Building a superpotential for a potential that changes its power, one function at a time

In the continuum in three dimensions, H = −∇² + V(r) (ħ = 1, mass ½), with V(r) = 0.5(1 + r²)^(1/4). Bound the lowest level E with ℓ = 3 and with ℓ = 6 by factorizing H. Errors are relative to the kinetic energy.

Bounds are rounded outwards (lower ones down, upper ones up). Errors come from the printed numbers, unless stated otherwise.

For ℓ = 3 and any φ(r), let A = d/dr − 4/r + φ. On reduced radial functions H = A†A + L, where L = V + φ′ + 8φ/r − φ², so E ≥ inf L (Barta), as A†A ≥ 0. If the solution of Au = 0 has a finite norm and energy, it gives the upper bound ⟨L⟩. Maximizing inf L is a convex problem. Of 27 candidate terms, each step adds the one that does best and can be rounded and proved in interval arithmetic, with near ties going to the shorter formula. A few of the others, picked by rank, are compared with it, using unrounded and uncertified optima. The tables give each step's bounds, L at a few radii, and the time to round and prove the lower bound. Errors are measured from the middle of the node count's interval.

1. Alone, r/√(25 + r²) leaves an error of 6.8%. Using r e^(−0.1r) instead would make it 1.2 times as large, and using r/(100 + r²) instead would make it 1.6 times as large. With φ = 0.7r/√(25 + r²), L = 0.5(1 + r²)^(1/4) + 6.3/√(25 + r²) − 0.49r²/(25 + r²) − 0.7r²/(25 + r²)^(3/2) ≥ 1.681, tightest at r ≈ 7.7. Here u = r⁴ exp(−0.7√(25 + r²)).
2. Adding r e^(−0.01r²) removes 58% of the error. That gain would be 53% as large with r e^(−0.05r), under 1% with 1/√r and under 1% with a constant. With φ = 0.99r/√(25 + r²) − 0.056r e^(−0.01r²), L = 0.5(1 + r²)^(1/4) − 0.504e^(−0.01r²) + 0.00112r²e^(−0.01r²) − 0.003136r²e^(−0.02r²) + 8.91/√(25 + r²) + 0.11088r²e^(−0.01r²)/√(25 + r²) − 0.9801r²/(25 + r²) − 0.99r²/(25 + r²)^(3/2) ≥ 1.6942, tightest at r ≈ 7.0. Here u = r⁴ exp(−0.99√(25 + r²) − 2.8e^(−0.01r²)).
3. Adding r e^(−0.1r) removes 53% of the error. That gain would be 74% as large with r e^(−0.04r²), under 1% with 1/√r and under 1% with a constant. With φ = −1.5r/√(25 + r²) − 0.16r e^(−0.01r²) + 0.709r e^(−0.1r), φ′ = −37.5/(25 + r²)^(3/2) + 0.0032(r² − 50)e^(−0.01r²) + 0.0709(10 − r)e^(−0.1r) and L ≥ 1.6993, tightest at r ≈ 6.1 and 11.
4. Adding r e^(−0.04r²) removes 90% of the error. That gain would be 99% as large with r/√(400 + r²). With φ = 0.58r/√(25 + r²) − 0.063r e^(−0.01r²) + 0.10793r e^(−0.1r) − 0.0235r e^(−0.04r²), φ′ = 14.5/(25 + r²)^(3/2) + 0.00126(r² − 50)e^(−0.01r²) + 0.010793(10 − r)e^(−0.1r) + 0.00094(2r² − 25)e^(−0.04r²) and L ≥ 1.70336, tightest at r ≈ 5.7 and 9.7.
5. Adding r e^(−0.25r²) removes 84% of the error. That gain would be 96% as large with 1/r. With φ = 0.89r/√(25 + r²) − 0.0504r e^(−0.01r²) + 0.02044r e^(−0.1r) − 0.02573r e^(−0.04r²) + 0.0118r e^(−0.25r²), φ′ = 22.25/(25 + r²)^(3/2) + 0.001008(r² − 50)e^(−0.01r²) + 0.002044(10 − r)e^(−0.1r) + 0.0010292(2r² − 25)e^(−0.04r²) + 0.0059(2 − r²)e^(−0.25r²) and L ≥ 1.703742, tightest at r ≈ 4.9 and 7.9.

A validated node count gives 1.703814270 < E < 1.703814272, with a kinetic energy near 0.335.
step | lower | error | upper | error | L(3) | L(5.5) | L(7.4) | L(9.6) | L(10) | time
1 | 1.681 | 6.8% | 1.7062 | 0.71% | 1.808 | 1.710 | 1.682 | 1.699 | 1.706 | 30 ms
2 | 1.6942 | 2.9% | 1.70417 | 0.11% | 1.7942 | 1.7056 | 1.6947 | 1.7040 | 1.7053 | 70 ms
3 | 1.6993 | 1.3% | u ∉ L² | – | 1.7884 | 1.7007 | 1.7014 | 1.7005 | 1.6998 | 0.1 s
4 | 1.70336 | 0.14% | 1.7038228 | 0.0025% | 1.70998 | 1.70339 | 1.70357 | 1.70337 | 1.70338 | 0.2 s
5 | 1.703742 | 0.022% | 1.70381504 | 0.00023% | 1.70563 | 1.703748 | 1.703747 | 1.703807 | 1.703814 | 0.3 s

Refitting without one term multiplies the final unrounded error by 17 (r/√(25 + r²)), 73 (r e^(−0.01r²)), 1.9 (r e^(−0.1r)), 61 (r e^(−0.04r²)) and 6.3 (r e^(−0.25r²)). At step 4 the dual optimum (uncertified), the lowest-energy distribution that these terms can't rule out, puts probabilities 0.005, 0.537 and 0.458 at r ≈ 0.724, 5.81 and 9.67. Its ⟨r⟩ ≈ 7.55 and ⟨V⟩ ≈ 1.37 compare with the true 7.55 and 1.37.

For ℓ = 6, L = V + φ′ + 14φ/r − φ².

1. Alone, r e^(−0.05r) leaves an error of 5.0%. Using r/√(25 + r²) instead would make it 1.2 times as large, and using a constant instead would make it 1.7 times as large. With φ = 0.1065r e^(−0.05r), L = 0.5(1 + r²)^(1/4) + 1.5975e^(−0.05r) − 0.005325r e^(−0.05r) − 0.01134225r²e^(−0.1r) ≥ 2.08, tightest at r ≈ 0.42 and 13.
2. Adding r e^(−0.0025r²) removes 74% of the error. That gain would be 76% as large with e^(−0.5r). With φ = 0.187r e^(−0.05r) − 0.068r e^(−0.0025r²), L = 0.5(1 + r²)^(1/4) − 1.02e^(−0.0025r²) + 0.00034r²e^(−0.0025r²) − 0.004624r²e^(−0.005r²) + 2.805e^(−0.05r) − 0.00935r e^(−0.05r) + 0.025432r²e^(−0.0025r(20 + r)) − 0.034969r²e^(−0.1r) ≥ 2.0953, tightest at r ≈ 11.
3. Adding r/√(25 + r²) removes 55% of the error. That gain would be 98% as large with r e^(−0.0004r²). With φ = 0.203r e^(−0.05r) − 0.0655r e^(−0.0025r²) − 0.1339r/√(25 + r²), φ′ = 0.01015(20 − r)e^(−0.05r) + 0.0003275(r² − 200)e^(−0.0025r²) − 3.3475/(25 + r²)^(3/2) and L ≥ 2.0983, tightest at r ≈ 1.0, 11 and 22.

A validated node count gives 2.10078 < E < 2.10079, with a kinetic energy near 0.417.
step | lower | error | upper | error | L(6) | L(9) | L(11) | L(14) | L(20) | time
1 | 2.08 | 5.0% | u ∉ L² | – | 2.169 | 2.119 | 2.093 | 2.081 | 2.172 | 20 ms
2 | 2.0953 | 1.3% | u ∉ L² | – | 2.1385 | 2.1003 | 2.0954 | 2.1032 | 2.1088 | 30 ms
3 | 2.0983 | 0.60% | u ∉ L² | – | 2.1158 | 2.1012 | 2.0984 | 2.1017 | 2.1009 | 70 ms

At step 3 the dual optimum (uncertified), the lowest-energy distribution that these terms can't rule out, puts probabilities 0.020, 0.946 and 0.034 at r ≈ 1.02, 11.2 and 22.4. Its ⟨r⟩ ≈ 11.4 and ⟨V⟩ ≈ 1.68 compare with the true 11.4 and 1.68.